A particle in a floor plan of 13 rectangles

· A B · ·
· C D · E
F G H I J
K L · · ·
· M · · ·

The columns are 3, 1, 2, 2 and 3 wide, and the rows, from the top, 2, 2, 2, 3 and 3 high. Bound the lowest eigenvalue λ of the continuum −∇² in the lettered region, with ψ = 0 on its walls. How is the kinetic energy shared between the directions?

Bounds, including the ranges in percent, are rounded outwards (lower ones down, upper ones up). Gaps and those ranges come from the printed bounds.

Enlarging the region lowers λ, so the enclosing 11×12 box gives λ ≥ π²(1/121 + 1/144) ≥ 0.1501. Rounding it into a disc of the same area 55 also lowers it (Faber–Krahn), so λ ≥ 2.4048²π/55 ≥ 0.3303. Along a wall-to-wall chord of length ℓ, the kinetic energy is at least π²/ℓ² per unit probability. Summed over the axis-parallel chords through a point, 1/ℓ² is 1/144 + 1/121 = 265/17424 in G; 1/121 + 1/36 = 157/4356 in H; 1/121 + 1/25 = 146/3025 in F; 1/144 + 1/16 = 5/72 in L; 1/121 + 1/16 = 137/1936 in J; 1/25 + 1/16 = 41/400 in K; and no less in A, B, C, D, E, I and M. So λ ≥ 265π²/17424 ≥ 0.1501.

The inscribed 4×5 rectangle FGKL gives λ ≤ 41π²/400 ≤ 1.012. A better trial state mixes the normalized ground states of three rectangles, each extended by zero: u₁ on FGKL (4×5, level 1.012), u₂ on ABCDGH (3×6, level 1.371) and u₃ on FGHIJ (11×2, level 2.549). Where they overlap, (∫uᵢuⱼ, ∫∇uᵢ·∇uⱼ) is (0.0101, −0.0590) for u₁u₂; (0.183, 0.0874) for u₁u₃; (0.224, 0.0799) for u₂u₃. These are rounded to the safe side, and ψ = 10u₁ + 2u₂ + u₃ has ∫ψ² ≥ 109.96 and ∫|∇ψ|² ≤ 108.9406, so λ ≤ 0.9908.

Hersch's method gives each shared edge its own number p, and adds p∫ψ² over that edge to the energy on one side and −p∫ψ² on the other, which changes nothing in total. Each rectangle then separates into intervals with these Robin coefficients at their ends (∞ at walls), and λ is at least the lowest rectangle's level. The table gives each interval's two coefficients and its ground state, with rounded constants and coordinates measured within the rectangle, and adds up the exact levels, each rounded down.

rectangle | x ends: ground state | y ends: ground state | level ≥
A | (∞, −0.71): sin(0.906x) | (−0.46, ∞): sin(0.243(2−y)) | 0.821 + 0.059 = 0.880
B | (0.71, ∞): sin(1.08(2−x)) | (−0.68, ∞): sinh(0.539(2−y)) | 1.159 − 0.291 = 0.868
C | (∞, −0.38): sin(1.28x) | (−0.86, 0.46): cosh(0.876(2−y) + 0.58) | 1.645 − 0.768 = 0.877
D | (0.38, ∞): sin(0.972(2−x)) | (−0.37, 0.68): sinh(0.283(2−y) + 0.44) | 0.944 − 0.081 = 0.863
E | (∞, ∞): sin(πx/3) | (−0.64, ∞): sinh(0.471(2−y)) | 1.096 − 0.223 = 0.873
F | (∞, 0.02): sin(0.536x) | (−0.04, ∞): sin(0.759(2−y)) | 0.287 + 0.576 = 0.863
G | (−0.02, 0.42): cos(0.587x + 0.034) | (0.48, 0.86): cos(0.727y − 0.58) | 0.344 + 0.527 = 0.871
H | (−0.42, 1.26): sinh(0.265(2−x) + 0.21) | (∞, 0.37): sin(0.968y) | −0.071 + 0.936 = 0.865
I | (−1.26, 0.55): cosh(1.27(2−x) + 0.47) | (∞, ∞): sin(πy/2) | −1.604 + 2.467 = 0.863
J | (−0.55, ∞): sinh(0.497(3−x)) | (∞, 0.64): sin(1.06y) | −0.247 + 1.118 = 0.871
K | (∞, 0.62): sin(0.753x) | (∞, 0.04): sin(0.548y) | 0.567 + 0.300 = 0.867
L | (−0.62, ∞): sin(1.03(1−x)) | (3, −0.48): sinh(0.428y + 0.14) | 1.057 − 0.183 = 0.874
M | (∞, ∞): sin(πx) | (∞, −3): sinh(3.00y) | 9.869 − 9.000 = 0.869

Hence λ ≥ 0.863, set by D, F and I. Subdividing tightens this. Each row below uses the optimal p on its grid for the lower bound, and Rayleigh–Ritz with piecewise biquadratic functions for the upper one. Graded parts grow as 1:3:5:… from both ends.

parts per side | numbers p | functions | lower | upper | gap/upper | time
1 | 15 | 31 | 0.867 | 0.958 | 9.5% | 8 ms
2 equal | 82 | 165 | 0.905 | 0.947 | 4.4% | 20 ms
4 equal | 372 | 745 | 0.926 | 0.943 | 1.8% | 50 ms
8 equal | 1576 | 3153 | 0.9348 | 0.9419 | 0.75% | 0.2 s
8 graded | 1576 | 3153 | 0.9374 | 0.9413 | 0.41% | 0.1 s
16 graded | 6480 | 12961 | 0.9400 | 0.9412 | 0.13% | 0.6 s

The certificate's 0.863 closes 87% of the gap between Faber–Krahn's 0.3303 and the upper bound 0.9412.

Let T be the ground state's kinetic energy along the x axis. Multiplying that term by t is the same as dividing lengths along the axis by √t, and the new level is at most 0.9412 + (t − 1)T.

t | lower | upper | hence
0.25 | 0.4945 | 0.4957 | T ≤ 0.596
0.64 | 0.7406 | 0.7421 | T ≤ 0.558
0.81 | 0.8359 | 0.8376 | T ≤ 0.555
1.21 | 1.0501 | 1.0524 | T ≥ 0.518
1.44 | 1.1673 | 1.1700 | T ≥ 0.513
4 | 2.0859 | 2.0940 | T ≥ 0.381

With 0.9400 ≤ λ ≤ 0.9412, T is 55% to 60% of λ along x (the best trial state has 57.1%).